Random isotopes in a harmonic hexagonal diamond lattice: the zero-point energy

Atoms of mass 1 on the infinite hexagonal diamond lattice (puckered honeycomb layers, joined by axial bonds) have one displacement x each. A site has 3 layer bonds and 1 axial bond. A bond costs ½K(x_i − x_j)², with K = 2 (layer) and 1 (axial). Independently, with probability 1/4, each atom has its mass multiplied by 9.
Bound the quantum ground-state energy per atom, e, with ħ = 1.

Bounds and ranges, including those in percent, are rounded outwards (lower ends down, upper ends up). Gaps and other percentages come from the printed bounds.

Let ξ = 1 or 1/9 be the factor on an atom's inverse mass, so that ξ_k = ⟨ξᵏ⟩ = 7/9, 61/81, 547/729, 4921/6561, 44287/59049. With D the force-constant matrix in mass-weighted coordinates, e = ½ tr √D per atom. This is 1.26877 to 1.26885 if every ξ = 1, and 0.42292 to 0.42295 if every ξ = 1/9. It is jointly concave in the ξ's and, as a trace norm, jointly convex in their square roots. By Jensen's inequality, the uniform crystal with ξ = 7/9 gives e ≤ 1.1191, and that with ξ = 25/36 = ⟨√ξ⟩² gives e ≥ 1.0573. The latter is also the energy of two pure domains, up to rounding.

At most μ₀ = 1 mode per atom can have ω > 0. The moments μ_k = tr Dᵏ per atom are sums over closed walks on the atoms. Staying has the weight 7/m, and stepping along a bond −K/m. Using one atom j times brings a factor ξ_j:
μ₁ = 7ξ₁ = 49/9
μ₂ = 49ξ₂ + 13ξ₁² = 3626/81
μ₃ = 343ξ₃ + 273ξ₁ξ₂ = 304192/729
μ₄ = 2401ξ₄ + 2548ξ₁ξ₃ + 1323ξ₂² + 240ξ₁²ξ₂ = 27211856/6561
μ₅ = 16807ξ₅ + 22295ξ₁ξ₄ + 24010ξ₂ξ₃ + 4200ξ₁²ξ₃ + 4200ξ₁ξ₂² ≈ 42937.88

Now 2e sums ω over the modes, and μ_k sums ω²ᵏ. By Hölder's inequality, e ≤ ½√(μ₀μ₁) ≤ 1.1667 and e ≥ ½√(μ₁³/μ₂) ≥ 0.9493. Polynomials that are nonnegative for ω ≥ 0 and have no odd power beyond ω, summed over the modes, do better:
(ω − 1.5)²(ω − 3)²(ω² + 9ω + 24.75) = ω⁶ − 27ω⁴ + 379.6875ω² − 820.125ω + 501.1875 ≥ 0, so 1640.25e ≤ 501.1875μ₀ + 379.6875μ₁ − 27μ₂ + μ₃, or e ≤ 1.0834.
ω(ω − 2)²(ω − 3)²(31ω³ + 310ω² + 1111ω + 1500) = 31ω⁸ − 842ω⁶ + 8623ω⁴ − 50004ω² + 54000ω ≥ 0, so 108000e ≥ 50004μ₁ − 8623μ₂ + 842μ₃ − 31μ₄, or e ≥ 1.0092.

Such polynomials with n double roots need the moments up to μ_2n, and the best roots are Gauss nodes. The moments are exact, from an expansion in the fluctuations of ξ with the listed number of terms.
n | μ_2n/μ_(2n−1) | terms | e ≥ | e ≤ | gap/upper bound | seconds from n − 1 to n
2 | 9.94 | 224 | 1.016 | 1.083 | 6.2% | 0.003
3 | 10.7 | 1460 | 1.0373 | 1.0674 | 2.8% | 0.006
4 | 11.1 | 8792 | 1.0494 | 1.0634 | 1.3% | 0.02
5 | 11.4 | 51578 | 1.0557 | 1.0623 | 0.62% | 0.1
6 | 11.6 | 298164 | 1.0583 | 1.0619 | 0.34% | 0.7
7 | 11.8 | 1702206 | 1.05947 | 1.06166 | 0.21% | 5
In all, 1.05947 ≤ e ≤ 1.06166.

The random mixture lies 0.1% to 0.5% above two pure domains, so zero-point motion strictly favours demixing. At other probabilities, with n = 6 or the domains for the lower bound:
probability | μ₁ | μ₂ | e ≥ | e ≤ | excess over domains
0.1 | 287/45 | 54.952 | 1.18418 (domains) | 1.18653 | at most 0.20%
0.5 | 35/9 | 778/27 | 0.8464 | 0.8518 | 0.05% to 0.71%
0.75 | 7/3 | 382/27 | 0.6343 (domains) | 0.6389 | at most 0.72%
0.9 | 1.4 | 1342/225 | 0.50750 (domains) | 0.51012 | at most 0.52%